Raising a lower bound a few operators at a time: one C–C π bond and one C–C σ bond of para-xylylene with its C4–C5–C6–H13 dihedral at 70°, with one electron added

para-xylylene (C₈H₈, SMILES C=C1C=CC(=C)C=C1, with its heavy atoms numbered from the left), turned about its C5–C6 bond so that the dihedral C4–C5–C6–H13 is 70° (from 0°). Bond lengths in Å: C5–C6 1.35; C5–C7 1.45. We keep 4 electrons in 4 atom-centred combinations of RHF/6-31G orbitals, and freeze the other 52. They are 1 = sp(C5→C7), 2 = sp(C7→C5), 3 = p(C5), 4 = p(C6).

Let a_p and b_p remove an up and a down electron from orbital p, and E_pq = a_p†a_q + b_p†b_q. Then H = Σ h_pq E_pq + ½ Σ (pq|rs) (E_pq E_rs − δ_qr E_ps) is defined by these rounded integrals, with h_pq = h_qp and (pq|rs) = (qp|rs) = (rs|pq). Any others are set to zero. That can drop small repulsion integrals. With that and the rounding, this H is only a model of the active space. Energies are in millihartree.
h11 = −1771, h22 = −1535, h33 = −1511, h44 = −1184, h12 = −534, h13 = −20, h14 = −61, h23 = −72, h24 = 12, h34 = −112
(11|11) = 835, (11|22) = 518, (11|33) = 601, (11|44) = 314, (22|22) = 821, (22|33) = 378, (22|44) = 247, (33|33) = 577, (33|44) = 313, (44|44) = 531
(12|12) = 14, (13|13) = 66, (14|14) = 2, (23|23) = 2, (24|24) = 3, (34|34) = 5
(11|12) = 13, (11|13) = 11, (11|14) = −11, (11|23) = 2, (11|34) = −23, (22|12) = 15, (22|13) = 17, (22|14) = −7, (22|23) = 6, (22|34) = −12, (33|12) = −3, (33|13) = 14, (33|14) = −3, (33|23) = −2, (33|34) = −17, (44|12) = −2, (44|13) = 8, (44|14) = 3, (44|24) = 6, (44|34) = −14
(12|23) = 2, (13|14) = −5, (13|23) = 2, (13|24) = 4

Here we add one electron, and keep the same orbitals and geometry.

E₀ is the lowest energy of this finite-basis H for 5 electrons with total spin 1/2. ⟨H⟩ is linear in the moments γ_pq = ⟨E_pq⟩ and Γ(pq|rs) = ⟨E_pq E_rs⟩ − δ_qr γ_ps, the spin-free one- and two-electron reduced density matrices (RDMs). As H is real, we can take the state to be real, with γ_pq = γ_qp and Γ(pq|rs) = Γ(rs|pq) = Γ(qp|sr). Minimizing ⟨H⟩ over all values of the moments that meet a chosen set of necessary conditions is a semidefinite program, and gives a lower bound (the variational 2-RDM method, or bootstrap).

Our operators are the excitations E_pq, the triplet excitations M_pq = √6 b_p†a_q, the singlet pairs S_pq = b_q a_p + b_p a_q, the triplet pairs T_pq = √6 a_q a_p, the hole pairs S† and T†, and c_p = √2 a_p and c†. The square roots only clear fractions. Averaging a state over all directions of its spin leaves γ and Γ unchanged, so we always do so, for trial states too. Then γ and Γ determine the averages of our operators' products. Normal ordering gives
⟨E_pq†E_rs⟩ = δ_pr γ_qs + Γ(qp|rs)
⟨M_pq†M_rs⟩ = 3δ_pr γ_qs − Γ(qp|rs) − 2Γ(qs|rp)
⟨S_pq†S_rs⟩ = Γ(pr|qs) + Γ(ps|qr)
⟨T_pq†T_rs⟩ = Γ(pr|qs) − Γ(ps|qr)
For holes, add 2δ_pq w_rs + 2δ_rs w_pq − δ_ps w_rq − δ_rq w_ps to each Γ(pq|rs), where w = δ − γ.

The N-representability conditions that we impose are:
- Sum rules, two for the number of electrons and one for the total spin: Σ γ_pp = 5, Σ_r Γ(pq|rr) = 4γ_pq and Σ Γ(pq|qp) = −4.
- Box bounds: 0 ≤ γ_pp ≤ 2, 0 ≤ Γ(pp|qq) ≤ 4, and any other γ is within ±1 and Γ within ±2.
- ⟨A†A⟩ ≥ 0 for each single operator A above.
- The square O†O has ⟨O†O⟩ ≥ 0 for every real combination O of the operators in a chosen basis, so that their moment matrix ⟨A†B⟩ is positive semidefinite. It has a block for each type of operator, and the constant 1 counts as type E. Complete blocks give the P (S, T), Q (S†, T†) and G (E, M) conditions.

This H is small enough to diagonalize, so we do that first. To make a trial state, we take the main kets of the exact lowest state, and optimize and round their amplitudes. This trial state, which we don't normalize, gives an upper bound. In its kets, pq creates the singlet pair a_p†b_q† + a_q†b_p†, pp creates a_p†b_p†, and a lone p creates a_p†.
ψ = 200|12 44 3⟩ + 182|22 44 3⟩ + 154|11 44 3⟩ − 150|22 33 4⟩ − 147|12 33 4⟩ − 108|11 33 4⟩ − 39|22 44 1⟩ + 38|11 44 2⟩ − 37|22 34 1⟩ + 28|11 34 2⟩ − 21|22 33 1⟩ + 19|11 33 2⟩ + 12|13 44 2⟩ − 9|11 24 3⟩ − 7|13 22 4⟩ + 6|11 22 4⟩ − 6|33 44 1⟩ − 5|33 44 2⟩
Its energy is U ≈ −4512.290, and its correlation energy, counted from the determinant of its most occupied natural orbitals, is 13.1. The orbitals hold 0.93, 1.11, 1.34 and 1.62 electrons. By the gap we mean U minus the lower bound, and by a gain or loss a rise or fall of the lower bound. We also solve with complete blocks beforehand, and use that bound and E₀ to judge our progress and decide when to stop.

We start with the operators that act only within orbitals {1, 2} or {3, 4}:
Complete blocks: c, c†
Block E: 1, E11, E12, E21, E22, E33, E34, E43, E44
Block M: M11, M12, M21, M22, M33, M34, M43, M44
Block S: all but S13, S14, S23 and S24
Block S†: all but S13†, S14†, S23† and S24†
Block T: T12, T34
Block T†: T12†, T34†
The bound is then −4727.4.

At each step we look for single operators or small groups that would rule out the current minimizer, and shortlist them, mainly by cheap estimates that use ψ. We try each candidate by solving again, and keep the one that raises the bound most per operator. Those that we show or work through are picked afterwards: the winner, and a sample that favours large gains and violations. Choices are made before rounding, and ties or very near ties are broken arbitrarily. Gains, losses and computed bounds follow from the rounded gaps, so a very small gain or loss shows as zero. Moments, matrix entries, weights and other diagnostics are each rounded from unrounded values, so they can disagree in the last digits, or show as zero when small. Numbers are computed in floating point unless they are called proved. Proved bounds are rounded outwards, and the windows between them come from the printed numbers, as do percentages. By the minimizer we mean the optimal moments, taken near their analytic centre if they aren't unique.

In tables, O combines the new operators, and perhaps some already in the basis, so that its square has a negative average at the minimizer.

Steps 1 and 2, showing only what we keep:
step | gap | add | O | ⟨O†O⟩ | in ψ | gain
1 | 215.1 | E41 | E41 − 0.8 E11 + 0.6 E44 | −5.0 | 0.71 | 67.0
2 | 148.1 | M32 | M32 − 0.8 M12 − 0.7 M22 | −17 | 1.1 | 63.0

The dual solution is a certificate: it writes ⟨H⟩ as the bound plus nonnegative terms, such as weighted squares. A term's slack is its value in ψ, so the slacks add up to the gap and show where the bound, or ψ, falls short. In a tight certificate, an operator's square can therefore have a large weight only if the operator nearly annihilates ψ. A certificate's split into squares isn't unique, so squares that we quote in different places can come from different splits.

Step 3. The gap is 85.1. We try 32 candidates, and show 15.
Terms with most slack, taking at most one from each block: 12(2 + Γ(24|44)) has 23; 6.0(2 − Γ(13|44)) has 13.
(a) The minimizer has Γ(13|33) = −2 (−0.02 in ψ; coefficient 28 in ⟨H⟩, counting every term with this moment), γ33 = 1.36, Γ(11|33) = 1.18, Γ(13|31) = −0.75 and Γ(33|33) = 0.72. For O = M13 − M33,
⟨O†O⟩ = [3γ33 − 2Γ(11|33) − Γ(13|31)] + [3γ33 − 3Γ(33|33)] + 6Γ(13|33) = 2.47 + 1.92 − 12.00 = −7.61, against 4.0 in ψ.
Adding M13 would constrain Γ(13|44), Γ(13|33), Γ(11|23) and Γ(12|23), whose box-bound terms have slack 13 + 12 + 5 + 4 = 34. It gains 22.9.
(b) The minimizer has Γ(13|44) = 2 (−0.14 in ψ; coefficient 16 in ⟨H⟩), γ11 = 0.91, γ13 = −0.07, Γ(11|44) = 1.53, Γ(14|41) = −0.75, Γ(14|43) = 0.00, Γ(33|44) = 1.98 and Γ(34|43) = −0.98. For O = M41 + 0.9 M43,
⟨O†O⟩ = [3γ11 − 2Γ(11|44) − Γ(14|41)] + 0.81[3γ33 − 2Γ(33|44) − Γ(34|43)] + 1.8[3γ13 − 2Γ(13|44) − Γ(14|43)] = 0.42 + 0.89 − 7.58 = −6.27, against 1.2 in ψ.
Adding M41 would constrain Γ(13|44), whose box-bound term has slack 13. It gains 15.8.
(c) The minimizer has Γ(24|44) = −2 (−0.08 in ψ; coefficient 12 in ⟨H⟩), Γ(22|44) = 1.75, Γ(24|42) = −0.86 and Γ(44|44) = 1.25. For O = S24 + 0.8 S44,
⟨O†O⟩ = [Γ(22|44) + Γ(24|42)] + 1.28Γ(44|44) + 3.2Γ(24|44) = 0.89 + 1.60 − 6.40 = −3.91, against 2.2 in ψ.
Adding S24 would constrain Γ(24|44) and Γ(23|44), whose box-bound terms have slack 23 + 3 = 26. It gains 28.5.
Gains from other candidates: E13 → 27.6; E23 → 12.0; E31 → 32.2; M31 → 31.0; M42 → 26.1; S13 → 17.9; S13† → 26.5; S24† → 28.7; T24 → 0.3; T13† → 8.6; T14† → 17.0; T14† and T24† → 23.9.
We keep E31, which moves an electron from sp(C5→C7) to p(C5). The new certificate has E31 in the square of E31 + 0.65 E33 + 0.54 E22 − 1.34 + …, with weight 9.3, and its cross terms with E31 supply 12 of the coefficient 28 of Γ(13|33) in ⟨H⟩.

Step 4. The gap is 52.9. We try 34 candidates, and show 14.
Slack in each block or other part of the certificate, leaving out any that rounds to zero: box bounds 23, E 11, M 9, S 1, S† 2, c 6, c† 1.
Terms with most slack: 12(2 + Γ(24|44)) has 23; the square of E11 + 0.53 E33 − 0.33 E12 − 1.56 + … with weight 64 has 9.
(a) The minimizer has Γ(24|44) = −2 (−0.08 in ψ; coefficient 12 in ⟨H⟩), Γ(22|24) = 0.65 (−0.06 in ψ; coefficient 0 in ⟨H⟩), γ22 = 1.11, γ24 = −0.19, γ44 = 1.65, Γ(22|22) = 0.50, Γ(22|44) = 1.78, Γ(24|42) = −0.88 and Γ(44|44) = 1.29. For O = E42 + 0.7 E44 − 0.6 E22,
⟨O†O⟩ = [γ22 + Γ(24|42)] + 0.49[γ44 + Γ(44|44)] + 0.36[γ22 + Γ(22|22)] + 1.4[γ24 + Γ(24|44)] − 1.2Γ(22|24) − 0.84Γ(22|44) = 0.23 + 1.44 + 0.58 − 3.07 − 0.78 − 1.50 = −3.10, against 0.54 in ψ.
Adding E42 would constrain Γ(24|44), whose box-bound term has slack 23. It gains 21.1.
(b) The minimizer has Γ(11|23) = −1.34 (0.13 in ψ; coefficient 4 in ⟨H⟩). For A = T12† and B = T13†,
⟨A†A⟩ = 6 − 3γ11 − 3γ22 + Γ(11|22) − Γ(12|21) = 0
⟨A†B⟩ = −3γ23 + Γ(11|23) − Γ(12|31) = −2.08, ⟨B†B⟩ = 6 − 3γ11 − 3γ33 + Γ(11|33) − Γ(13|31) = 1.16
So O = A + 0.8B has ⟨O†O⟩ = −2.6, against 0.62 in ψ.
Adding T13† gains 5.7.
(c) The minimizer has Γ(24|44) = −2 (−0.08 in ψ; coefficient 12 in ⟨H⟩). For A = S24† and B = S44†,
⟨A†A⟩ = 2 − γ22 − γ44 + Γ(22|44) + Γ(24|42) = 0.15
⟨A†B⟩ = −2γ24 + 2Γ(24|44) = −3.61, ⟨B†B⟩ = 4 − 4γ44 + 2Γ(44|44) = 0.00
So O = A + B has ⟨O†O⟩ = −7.1, against 0.27 in ψ.
Adding S24† would constrain Γ(24|44), whose box-bound term has slack 23. It gains 23.7.
Gains from other candidates: E13 → 4.9; E24 → 19.8; M23 → 3.7; M24 → 17.8; M31 → 3.4; M42 → 20.9; S13† → 6.3; S23† → 4.4; T13 → 1.4; T14 and T23 → 1.2; T23 → 1.2.
We keep S24†, which puts a singlet pair into sp(C7→C5) and p(C6). The new certificate has S24† in the square of S44† + 0.86 S24† − 0.69 S34† + 0.68 S33† + …, with weight 3.5, and its cross terms with S24† supply all of the coefficient 12 of Γ(24|44) in ⟨H⟩.

If a square averages to −v at the minimizer, forcing it up to zero should raise the bound by about kv²/2, where k is its stiffness. A new operator often gains more than that, since it allows other squares too. One extra solve gives the stiffness of every square: 1/k = gᵀ(∇²Φ)⁻¹g, where g is the gradient of that average with respect to the independent moments, and Φ = −μ Σ log det is the interior-point solver's barrier, summed over the blocks and scalar inequalities, at the central path's point with μ = gap/200. These estimates can be a poor guide, so we leave them out at steps where box bounds account for much of the gap.

Step 5. The gap is 29.15. We try 31 candidates, and show 12.
Terms with most slack: the square of E11 + 0.55 E33 − 0.39 E12 − 1.56 + … with weight 63 has 8; the square of c1 − 0.94 c2 − 0.24 c4 + 0.23 c3 with weight 209 has 6; the square of M12 − 0.93 M21 − 0.83 M11 + 0.69 M22 + … with weight 35 has 3.8.
(a) The minimizer has Γ(11|24) = −0.58 (−0.15 in ψ; coefficient 0 in ⟨H⟩), Γ(11|14) = 0.13 (0.05 in ψ; coefficient −22 in ⟨H⟩), Γ(12|41) = −0.02 (0.15 in ψ; coefficient 0 in ⟨H⟩), Γ(11|11) = 0.30, Γ(11|12) = 0.41, Γ(11|22) = 0.64, Γ(11|44) = 1.53, Γ(12|21) = 0.58 and Γ(14|41) = −0.77. For O = S11 − 0.8 S12 − 0.7 S14,
⟨O†O⟩ = 2Γ(11|11) + 0.64[Γ(11|22) + Γ(12|21)] + 0.49[Γ(11|44) + Γ(14|41)] − 3.2Γ(11|12) − 2.8Γ(11|14) + 1.12[Γ(11|24) + Γ(12|41)] = 0.60 + 0.78 + 0.37 − 1.31 − 0.36 − 0.67 = −0.59, against 0.27 in ψ.
Adding S14 would give the enlarged matrix the lowest eigenvalue −0.37, whose eigenvector's square has stiffness 0.25, which suggests a gain of 0.02. It gains 0.07.
(b) The minimizer has Γ(11|23) = −0.82 (0.13 in ψ; coefficient 4 in ⟨H⟩), Γ(23|44) = 1.15 (0.17 in ψ; coefficient 0 in ⟨H⟩), γ11 = 0.91, γ22 = 1.11, γ44 = 1.64, Γ(23|32) = −0.63 and Γ(44|44) = 1.28. For O = E32 + 0.8 E11 − 0.6 E44,
⟨O†O⟩ = [γ22 + Γ(23|32)] + 0.64[γ11 + Γ(11|11)] + 0.36[γ44 + Γ(44|44)] + 1.6Γ(11|23) − 1.2Γ(23|44) − 0.96Γ(11|44) = 0.48 + 0.77 + 1.05 − 1.31 − 1.38 − 1.47 = −1.86, against 0.80 in ψ.
Adding E32 would give eigenvalue −1.2 and stiffness 3.6, so we expect 2.6. It gains 6.96.
Gains from other candidates: E13 → 4.09; E23 → 2.76; M13 → 3.18; M31 → 1.85; M42 → 3.74; S23 → 0.87; S13† → 6.88; S23† → 3.60; T13† → 5.06; T13† and T23† → 5.65.
We keep E32, which moves an electron from sp(C7→C5) to p(C5). The operator E32 − 1.1 E31 takes an electron from the antibonding combination of sp(C7→C5) and sp(C5→C7), φ2 − 1.1φ1 (where φ_p is orbital p), which holds only 0.05 electrons. So its square averages to only 0.049 in ψ, against 0.39 for E32 alone. The new certificate has E32 in the square of E32 − 0.9 E31 + 0.19 E12 − 0.94 + …, with weight 9.0, and its cross terms with E32 supply 3.4 of the coefficient 4 of Γ(12|23) in ⟨H⟩.

Step 6. The gap is 22.19. We try 31 candidates, and show 10.
Slack by part: single operators 0.2, E 8.5, M 4.3, S 0.3, S† 2.4, T† 0.2, c 5.7, c† 0.6.
(a) The minimizer has Γ(14|44) = −0.01 (0.07 in ψ; coefficient 6 in ⟨H⟩), γ14 = 0.14 (0.10 in ψ; coefficient −122 in ⟨H⟩), γ11 = 0.92, γ44 = 1.619, Γ(11|44) = 1.53, Γ(14|41) = −0.76 and Γ(44|44) = 1.24. For O = S44† + 0.7 S14†,
⟨O†O⟩ = [4 − 4γ44 + 2Γ(44|44)] + 0.49[2 − γ11 − γ44 + Γ(11|44) + Γ(14|41)] + 1.4[2Γ(14|44) − 2γ14] = 0.00 + 0.11 − 0.42 = −0.31, against 0.043 in ψ.
Adding S14† would give eigenvalue −0.27 and stiffness 0.40, so we expect 0.01. It gains 4.74.
(b) The minimizer has Γ(14|34) = 0.18 (0.03 in ψ; coefficient 0 in ⟨H⟩), γ33 = 1.35, Γ(11|33) = 1.19 and Γ(13|31) = −0.73. For O = S44† − 0.8 S13†,
⟨O†O⟩ = [4 − 4γ44 + 2Γ(44|44)] + 0.64[2 − γ11 − γ33 + Γ(11|33) + Γ(13|31)] − 3.2Γ(14|34) = 0.00 + 0.12 − 0.58 = −0.46, against 0.10 in ψ.
Adding S13† would give eigenvalue −0.39 and stiffness 34, so we expect 2.6. It gains 3.28.
(c) The minimizer has Γ(14|34) = 0.18 (0.03 in ψ; coefficient 0 in ⟨H⟩). For A = E43, B = E44, C = E14 and D = E33,
⟨A†A⟩ = γ33 + Γ(34|43) = 0.396
⟨A†B⟩ = γ34 + Γ(34|44) = 0.971, ⟨B†B⟩ = γ44 + Γ(44|44) = 2.86
⟨A†C⟩ = Γ(14|34) = 0.185, ⟨B†C⟩ = Γ(14|44) = −0.01, ⟨C†C⟩ = γ44 + Γ(14|41) = 0.86
⟨A†D⟩ = Γ(33|34) = 0.477, ⟨B†D⟩ = Γ(33|44) = 1.96, ⟨C†D⟩ = Γ(14|33) = 0.24, ⟨D†D⟩ = γ33 + Γ(33|33) = 2.08
So O = A − 0.5B − 0.3C + 0.3D has ⟨O†O⟩ = −0.054, against 0.078 in ψ.
Adding E14 would give eigenvalue −0.10 and stiffness 280, so we expect 1.4. It gains 2.92.
Gains from other candidates: E13 → 3.21; M23 → 1.01; M31 → 0.82; M41 → 2.74; T13, T14 and T23 → 3.52; T23 → 0.24; T14† → 0.70.
We keep S14†, which puts a singlet pair into sp(C5→C7) and p(C6). The operator S14† + 1.1 S24† puts an electron into the bonding combination of sp(C5→C7) and sp(C7→C5), φ1 + 1.1φ2, which already holds 1.99 electrons. So its square averages to only 0.0045 in ψ, against 0.21 for S14† alone. The new certificate has S14† in the square of S14† − 0.87 S34† + 0.68 S44† + 0.44 S24† − 0.37 S11† + …, with weight 15, and its cross terms with S14† supply all of the coefficient −22 of Γ(11|14) in ⟨H⟩.

Step 7. The gap is 17.45. We try 30 candidates.
Terms with most slack: the square of c1 − 0.92 c2 − 0.24 c4 + 0.23 c3 with weight 153 has 4.3; the square of E11 − 0.73 E22 + 0.7 E21 − 0.96 + … with weight 67 has 3.4; the square of M21 + 0.91 M11 − 0.49 M12 − 0.28 M22 + … with weight 56 has 3.1.
The off-diagonal moments that lower the minimizer's energy most, relative to ψ, are γ23 = 0.14 (0.10 in ψ; coefficient −144 in ⟨H⟩), Γ(13|31) = −0.73 (−0.64 in ψ; coefficient 66 in ⟨H⟩), γ14 = 0.13 (0.10 in ψ; coefficient −122 in ⟨H⟩) and Γ(13|13) = −0.06 (−0.01 in ψ; coefficient 66 in ⟨H⟩).
As a check, we then solve for each operator not yet in block E, with these gains: E13 → 1.65; E14 → 0.19; E23 → 2.22; E24 → 0.41; E42 → 5.17.
And for each not yet in block M: M13 → 2.24; M14 → 0.70; M23 → 1.08; M24 → 0.51; M31 → 3.92; M41 → 1.73; M42 → 1.39.
And for each not yet in block S: S13 → 0.23; S14 → 0.04; S23 → 0.23; S24 → 0.41.
And for each not yet in block S†: S13† → 6.03; S23† → 2.48.
And for each not yet in block T: T13 → 0.27; T14 → 0.00; T23 → 0.72; T24 → 0.00.
And for each not yet in block T†: T13† → 0.60; T14† → 1.43; T23† → 2.01; T24† → 0.44.
The best of these is also the best of our candidates. We keep S13†, which puts a singlet pair into sp(C5→C7) and p(C5). To see why S33† and S13† go together, note that S33†|11 44 2⟩ = 2 S13†|12 44 3⟩. These kets have amplitudes 38 and 200 in ψ, so they cancel in S33† − 0.38 S13†. Its square averages to 0.0037 in ψ, against 0.055 for S33† alone. The new certificate has S13† in the square of S13† − 0.98 S33† − 0.79 S11† + 0.74 S34† + …, with weight 24, and its cross terms with S13† supply −36 of the coefficient −122 of γ14 in ⟨H⟩.

Step 8. The gap is 11.42. We try 27 candidates, and show 7.
Slack by part: single operators 0.3, E 4.7, M 2.7, S 0.1, S† 2.2, T† 0.3, c 1.0, c† 0.1.
(a) The minimizer has Γ(23|34) = 0.25 (0.14 in ψ; coefficient 0 in ⟨H⟩) and γ24 = −0.15 (−0.11 in ψ; coefficient 24 in ⟨H⟩). For A = S34† and B = S23†,
⟨A†A⟩ = 2 − γ33 − γ44 + Γ(33|44) + Γ(34|43) = 0.04
⟨A†B⟩ = −γ24 + Γ(23|34) + Γ(24|33) = 0.21, ⟨B†B⟩ = 2 − γ22 − γ33 + Γ(22|33) + Γ(23|32) = 0.38
So O = A − 0.5B has ⟨O†O⟩ = −0.075, against 0.0088 in ψ.
Adding S23† would give eigenvalue −0.13 and stiffness 0.078, so we expect less than 0.01. It gains 5.19.
(b) The minimizer has γ24 = −0.15 (−0.11 in ψ; coefficient 24 in ⟨H⟩) and Γ(24|34) = 0 (−0.034 in ψ; coefficient 0 in ⟨H⟩). For A = M42, B = M44, C = M32 and D = M34,
⟨A†A⟩ = 3γ22 − 2Γ(22|44) − Γ(24|42) = 0.68
⟨A†B⟩ = 3γ24 − 3Γ(24|44) = −0.05, ⟨B†B⟩ = 3γ44 − 3Γ(44|44) = 1.11
⟨A†C⟩ = −2Γ(22|34) − Γ(23|42) = −0.79, ⟨B†C⟩ = −Γ(23|44) − 2Γ(24|43) = 0.08, ⟨C†C⟩ = 3γ22 − 2Γ(22|33) − Γ(23|32) = 0.98
⟨A†D⟩ = −3Γ(24|34) = 0, ⟨B†D⟩ = −3Γ(34|44) = −1.43, ⟨C†D⟩ = 3γ24 − Γ(23|34) − 2Γ(24|33) = −0.33, ⟨D†D⟩ = 3γ44 − 2Γ(33|44) − Γ(34|43) = 1.90
So O = A + B + 0.9C + 0.9D has ⟨O†O⟩ = −0.36, against 0.038 in ψ.
Adding M42 would give eigenvalue −0.13 and stiffness 0.018, so we expect less than 0.01. It gains 0.57.
Gains from other candidates: E13 → 0.67; E42 → 2.84; M13 and M14 → 4.62; S14 and S24 → 4.20; S24 → 0.28.
We keep S23†, which puts a singlet pair into sp(C7→C5) and p(C5). The operator S23† + 1.3 S24† puts an electron into the bonding combination of p(C5) and p(C6), φ3 + 1.3φ4, which already holds 2.00 electrons. So its square averages to only 0.0052 in ψ, against 0.32 for S23† alone. The new certificate has S23† in the square of S23† + 0.93 S13† + 0.89 S24† + 0.67 S14† + …, with weight 70, and its cross terms with S23† supply −125 of the coefficient −224 of γ34 in ⟨H⟩.

Step 9. The gap is 6.23. We try 25 candidates, and show 13.
(a) The minimizer has Γ(14|41) = −0.773 (−0.749 in ψ; coefficient 2 in ⟨H⟩). For A = E41, B = E42 and C = E44,
⟨A†A⟩ = γ11 + Γ(14|41) = 0.154
⟨A†B⟩ = γ12 + Γ(14|42) = 0.175, ⟨B†B⟩ = γ22 + Γ(24|42) = 0.253
⟨A†C⟩ = γ14 + Γ(14|44) = 0.209, ⟨B†C⟩ = γ24 + Γ(24|44) = −0.24, ⟨C†C⟩ = γ44 + Γ(44|44) = 2.87
So O = A − 0.8B − 0.14C has ⟨O†O⟩ = −0.020, against 0.0073 in ψ.
Adding E42 would give eigenvalue −0.020 and stiffness 2200, so we expect 0.44. It gains 1.65.
(b) The minimizer has Γ(14|22) = 0.183 (0.152 in ψ; coefficient −14 in ⟨H⟩) and Γ(13|22) = −0.114 (−0.135 in ψ; coefficient 34 in ⟨H⟩). For A = M12, B = M42, C = M22 and D = M32,
⟨A†A⟩ = 3γ22 − 2Γ(11|22) − Γ(12|21) = 1.563
⟨A†B⟩ = −Γ(12|24) − 2Γ(14|22) = −0.166, ⟨B†B⟩ = 3γ22 − 2Γ(22|44) − Γ(24|42) = 0.662
⟨A†C⟩ = −3Γ(12|22) = −1.630, ⟨B†C⟩ = −3Γ(22|24) = 0.230, ⟨C†C⟩ = 3γ22 − 3Γ(22|22) = 1.724
⟨A†D⟩ = −Γ(12|23) − 2Γ(13|22) = 0.073, ⟨B†D⟩ = −2Γ(22|34) − Γ(23|42) = −0.807, ⟨C†D⟩ = −3Γ(22|23) = −0.197, ⟨D†D⟩ = 3γ22 − 2Γ(22|33) − Γ(23|32) = 1.009
So O = A + B + 0.9C + 0.9D has ⟨O†O⟩ = −0.054, against 0.022 in ψ.
Adding M42 would give eigenvalue −0.019 and stiffness 1300, so we expect 0.23. It gains 0.14.
Gains from other candidates: E13 → 0.19; E14 → 0.48; E24 → 0.50; M13 and M24 → 1.21; M31 → 0.29; M41 → 0.30; S13 and S23 → 1.18; S14 → 0.06; T13† → 0.70; T14† → 0.46; T14† and T24† → 1.29.
We keep E42, which moves an electron from sp(C7→C5) to p(C6). The operator E42 − 1.1 E41 takes an electron from the antibonding combination of sp(C7→C5) and sp(C5→C7), φ2 − 1.1φ1, which holds only 0.05 electrons. So its square averages to only 0.054 in ψ, against 0.23 for E42 alone. The new certificate has E42 in the square of E42 − 0.62 E41 + 0.6 E31 + 0.08 + …, with weight 89, and its cross terms with E42 supply 14 of the coefficient 24 of γ24 in ⟨H⟩.

Step 10. The gap is 4.58. We try 25 candidates, and show 8.
Slack by part: single operators 0.18, E 1.28, M 0.43, S 0.27, S† 1.80, T† 0.17, c† 0.45.
Terms with most slack: the square of S23† − 0.77 S14† + 0.57 S13† + 0.26 S44† + … with weight 92 has 1.1; the square of E31 + 0.88 E42 + 0.68 E33 − 0.59 + … with weight 81 has 0.9; the square of c4† + 0.78 c3† + 0.38 c1† + 0.37 c2† with weight 73 has 0.45.
(a) The minimizer has Γ(11|22) = 0.634 (0.621 in ψ) and Γ(22|23) = 0.068 (0.057 in ψ; coefficient 12 in ⟨H⟩). For A = M12, B = M22, C = M32 and D = M41,
⟨A†A⟩ = 3γ22 − 2Γ(11|22) − Γ(12|21) = 1.5612
⟨A†B⟩ = −3Γ(12|22) = −1.6348, ⟨B†B⟩ = 3γ22 − 3Γ(22|22) = 1.7269
⟨A†C⟩ = −Γ(12|23) − 2Γ(13|22) = 0.096, ⟨B†C⟩ = −3Γ(22|23) = −0.205, ⟨C†C⟩ = 3γ22 − 2Γ(22|33) − Γ(23|32) = 1.033
⟨A†D⟩ = −3Γ(12|14) = −0.144, ⟨B†D⟩ = −2Γ(12|24) − Γ(14|22) = 0.183, ⟨C†D⟩ = −2Γ(12|34) − Γ(14|32) = −0.661, ⟨D†D⟩ = 3γ11 − 2Γ(11|44) − Γ(14|41) = 0.513
So O = A + 0.95B + 0.3C + 0.3D has ⟨O†O⟩ = −0.0076, against 0.017 in ψ.
Adding M41 would give eigenvalue −0.010 and stiffness 7700, so we expect 0.39. It gains 0.61.
(b) The minimizer has Γ(12|21) = 0.512 (0.504 in ψ; coefficient 14 in ⟨H⟩) and γ23 = 0.115 (0.099 in ψ; coefficient −144 in ⟨H⟩). For A = T12† and B = T13†,
⟨A†A⟩ = 6 − 3γ11 − 3γ22 + Γ(11|22) − Γ(12|21) = 0
⟨A†B⟩ = −3γ23 + Γ(11|23) − Γ(12|31) = −0.070, ⟨B†B⟩ = 6 − 3γ11 − 3γ33 + Γ(11|33) − Γ(13|31) = 1.06
So O = A + 0.07B has ⟨O†O⟩ = −0.0046, against 0.0030 in ψ.
Adding T13† would give eigenvalue −0.0081 and stiffness 14000, so we expect 0.46. It gains 0.54.
Gains from other candidates: E23 and E24 → 0.90; E24 → 0.38; M42 → 0.54; S13 and S23 → 0.44; T13† and T14† → 0.79; T14† → 0.34.
We keep M41, which moves an electron from sp(C5→C7) to p(C6) and flips its spin. Note that M41|12 33 4⟩ = M32|22 44 3⟩. These kets have amplitudes −147 and 182 in ψ, so they cancel in M41 + 0.81 M32. Its square averages to 0.12 in ψ, against 0.52 for M41 alone. The new certificate has M41 in the square of M12 + 0.98 M22 + 0.6 M43 + 0.38 M41 + 0.36 M32 + …, with weight 39.

Step 11. The gap is 3.97. We try 23 candidates, and show 10.
(a) The minimizer has γ13 = −0.072 (−0.083 in ψ; coefficient −40 in ⟨H⟩) and Γ(12|21) = 0.510 (0.504 in ψ; coefficient 14 in ⟨H⟩). For A = T12† and B = T23†,
⟨A†A⟩ = 6 − 3γ11 − 3γ22 + Γ(11|22) − Γ(12|21) = 0
⟨A†B⟩ = 3γ13 + Γ(12|23) − Γ(13|22) = 0.061, ⟨B†B⟩ = 6 − 3γ22 − 3γ33 + Γ(22|33) − Γ(23|32) = 0.86
So O = A − 0.1B has ⟨O†O⟩ = −0.0036, against 0.0049 in ψ.
Adding T23† would give eigenvalue −0.0070 and stiffness 15000, so we expect 0.37. It gains 0.48.
(b) The minimizer has Γ(12|21) = 0.510 (0.504 in ψ; coefficient 14 in ⟨H⟩) and γ23 = 0.111 (0.099 in ψ; coefficient −144 in ⟨H⟩). For A = T12† and B = T13†,
⟨A†A⟩ = 6 − 3γ11 − 3γ22 + Γ(11|22) − Γ(12|21) = 0
⟨A†B⟩ = −3γ23 + Γ(11|23) − Γ(12|31) = −0.065, ⟨B†B⟩ = 6 − 3γ11 − 3γ33 + Γ(11|33) − Γ(13|31) = 1.06
So O = A + 0.06B has ⟨O†O⟩ = −0.0040, against 0.0023 in ψ.
Adding T13† would give eigenvalue −0.0072 and stiffness 17000, so we expect 0.44. It gains 0.53.
(c) The minimizer has Γ(24|42) = −0.858 (−0.884 in ψ; coefficient 3 in ⟨H⟩) and Γ(12|34) = 0.438 (0.455 in ψ; coefficient 0 in ⟨H⟩). For A = M42, B = M41, C = M32 and D = M43,
⟨A†A⟩ = 3γ22 − 2Γ(22|44) − Γ(24|42) = 0.6495
⟨A†B⟩ = 3γ12 − 2Γ(12|44) − Γ(14|42) = 0.5502, ⟨B†B⟩ = 3γ11 − 2Γ(11|44) − Γ(14|41) = 0.512
⟨A†C⟩ = −2Γ(22|34) − Γ(23|42) = −0.8161, ⟨B†C⟩ = −2Γ(12|34) − Γ(14|32) = −0.659, ⟨C†C⟩ = 3γ22 − 2Γ(22|33) − Γ(23|32) = 1.036
⟨A†D⟩ = 3γ23 − 2Γ(23|44) − Γ(24|43) = 0.111, ⟨B†D⟩ = 3γ13 − 2Γ(13|44) − Γ(14|43) = −0.115, ⟨C†D⟩ = −3Γ(23|43) = −0.137, ⟨D†D⟩ = 3γ33 − 2Γ(33|44) − Γ(34|43) = 1.07
So O = A − 0.5B + 0.43C − 0.1D has ⟨O†O⟩ = −0.011, against 0.0063 in ψ.
Adding M42 would give eigenvalue −0.011 and stiffness 4100, so we expect 0.25. It gains 0.55.
Gains from other candidates: E13 → 0.15; E13 and E24 → 0.70; E14 → 0.18; M14 → 0.19; M23, M24 and M42 → 0.77; S13 and S23 → 0.27; T24† → 0.41.
We keep M42, which moves an electron from sp(C7→C5) to p(C6) and flips its spin. The operator M42 + 0.8 M32 puts an electron into the bonding combination of p(C6) and p(C5), φ4 + 0.8φ3, which already holds 2.00 electrons. So its square averages to only 0.0059 in ψ, against 0.67 for M42 alone. The new certificate has M42 in the square of M42 − 0.48 M41 + 0.46 M32 − 0.29 M43 + …, with weight 57, and its cross terms with M42 supply −163 of the coefficient −1068 of γ12 in ⟨H⟩.

Step 12. The gap is 3.42. We try 24 candidates.
Terms with most slack: the square of S23† + 0.48 S13† − 0.42 S14† + 0.28 S24† + … with weight 154 has 0.8; the square of E42 + 0.97 E31 − 0.57 E41 + 0.53 + … with weight 68 has 0.7; the square of M12 + 0.94 M22 + 0.54 M43 + 0.37 M33 + … with weight 61 has 0.6.
Off the diagonal, the energy is lowered most by γ23 = 0.110 (0.099 in ψ; coefficient −144 in ⟨H⟩), Γ(13|13) = −0.025 (−0.010 in ψ; coefficient 66 in ⟨H⟩) and Γ(13|31) = −0.653 (−0.642 in ψ; coefficient 66 in ⟨H⟩).
As a check, we then solve for each operator not yet in block E, with these gains: E13 → 0.07; E14 → 0.21; E23 → 0.06; E24 → 0.26.
And for each not yet in block M: M13 → 0.18; M14 → 0.04; M23 → 0.17; M24 → 0.03; M31 → 0.12.
And for each not yet in block T†: T13† → 0.43; T14† → 0.35; T23† → 0.36; T24† → 0.35.
The same check in block S gives only gains that round to zero.
The best of these is also the best of our candidates. We keep T13†, which puts a triplet pair into sp(C5→C7) and p(C5).

Step 13. The gap is 2.990. We try 23 candidates, and show 7.
add | lowest eigenvector of the enlarged matrix | eigenvalue −v | eigenvector's square in ψ | k | kv²/2 | gain
E13 | 0.7 E41 − 0.5 E42 + 0.3 E31 + 0.04 E13 + … | −0.00064 | 0.00095 | 120000 | 0.025 | 0.038
E13, E14 | 0.4 E41 − 0.4 E42 + 0.4 E11 − 0.3 E33 + … | −0.0078 | 0.0029 | 21000 | 0.64 | 0.542
E13, E24 | 0.4 E41 − 0.4 E42 − 0.4 E33 + 0.3 E11 + … | −0.0074 | 0.0033 | 27000 | 0.74 | 0.565
E24 | 0.7 E31 − 0.4 E32 + 0.4 E42 − 0.07 E24 + … | −0.0025 | 0.0059 | 110000 | 0.34 | 0.306
M13, M24 | 0.4 M21 + 0.4 M41 − 0.4 M11 + 0.4 M12 + … | −0.021 | 0.0074 | 900 | 0.20 | 0.277
M23, M24 | 0.5 M21 + 0.4 M41 + 0.4 M12 − 0.4 M11 + … | −0.022 | 0.0075 | 900 | 0.22 | 0.331
T14† | 0.6 T34† − 0.5 T12† − 0.5 T14† − 0.4 T13† | −0.0025 | 0.0016 | 14000 | 0.044 | 0.069
We keep E24, which moves an electron from p(C6) to sp(C7→C5).

Steps 14 to 16, showing only what we keep:
step | gap | add | O | ⟨O†O⟩ | in ψ | gain
14 | 2.684 | E13 | (no short one found with round coefficients and a sizeable violation) | – | – | 0.259
15 | 2.425 | E14, E23 | E13 + 0.96 E23 − 0.8 E14 − 0.8 E24 − 0.5 E42 − 0.4 E32 | −0.0039 | 0.022 | 0.436
16 | 1.989 | M13, M24, M31 | M11 − M12 + 0.3 M42 + 0.2 M13 + 0.2 M24 + 0.2 M31 | −0.014 | 0.014 | 0.506

With 19 operators added, the bound is −4513.773 and the gap is 1.483. We stop here, because little is left to gain in this way.

To judge what completing one block would gain, we can add up kv²/2 over the negative eigenvectors that it would have at the last minimizer:
block | lowest eigenvalue | Σ kv²/2 | gain
M | −0.00090 | 0.032 | 0.068
S | −0.00048 | 0.006 | 0.010
T | 0.0030 | 0 | 0.000
T† | −0.0023 | 0.16 | 0.238
Completing every block, which gives all of P, Q and G, would leave a gap of 1.151. Adding the T1 and T2 conditions as well, ⟨O†O + OO†⟩ ≥ 0 for every cubic O, would leave 0.156.

The sum-of-squares certificate for the conditions that we chose, rounded to rational numbers and verified in exact arithmetic, proves E₀ ≥ −4513.774. These are some of its main squares:
weight | operator | slack
243 | E22 − 0.55 E21 + 0.47 E12 − 0.69 + … | 0.09
109 | E11 + 0.66 E31 + 0.52 E33 − 1.78 + … | 0.09
98 | E42 − 0.35 E41 + 0.34 E31 − 0.32 E13 + … | 0.23
80 | M21 − 0.77 M22 − 0.6 M12 + 0.56 M11 + … | 0.35
68 | S11† + 0.62 S12† + 0.59 S24† − 0.48 S13† + … | 0.12
34 | M42 + 0.74 M11 + 0.62 M22 + 0.52 M32 + … | 0.17

With the trial state, we have proved −4513.774 ≤ E₀ ≤ −4512.290, a window of 1.484, or 11% of ψ's correlation energy. Our earlier diagonalization gave E₀ ≈ −4512.444, so the lower bound is off by 1.330 and the upper by 0.154.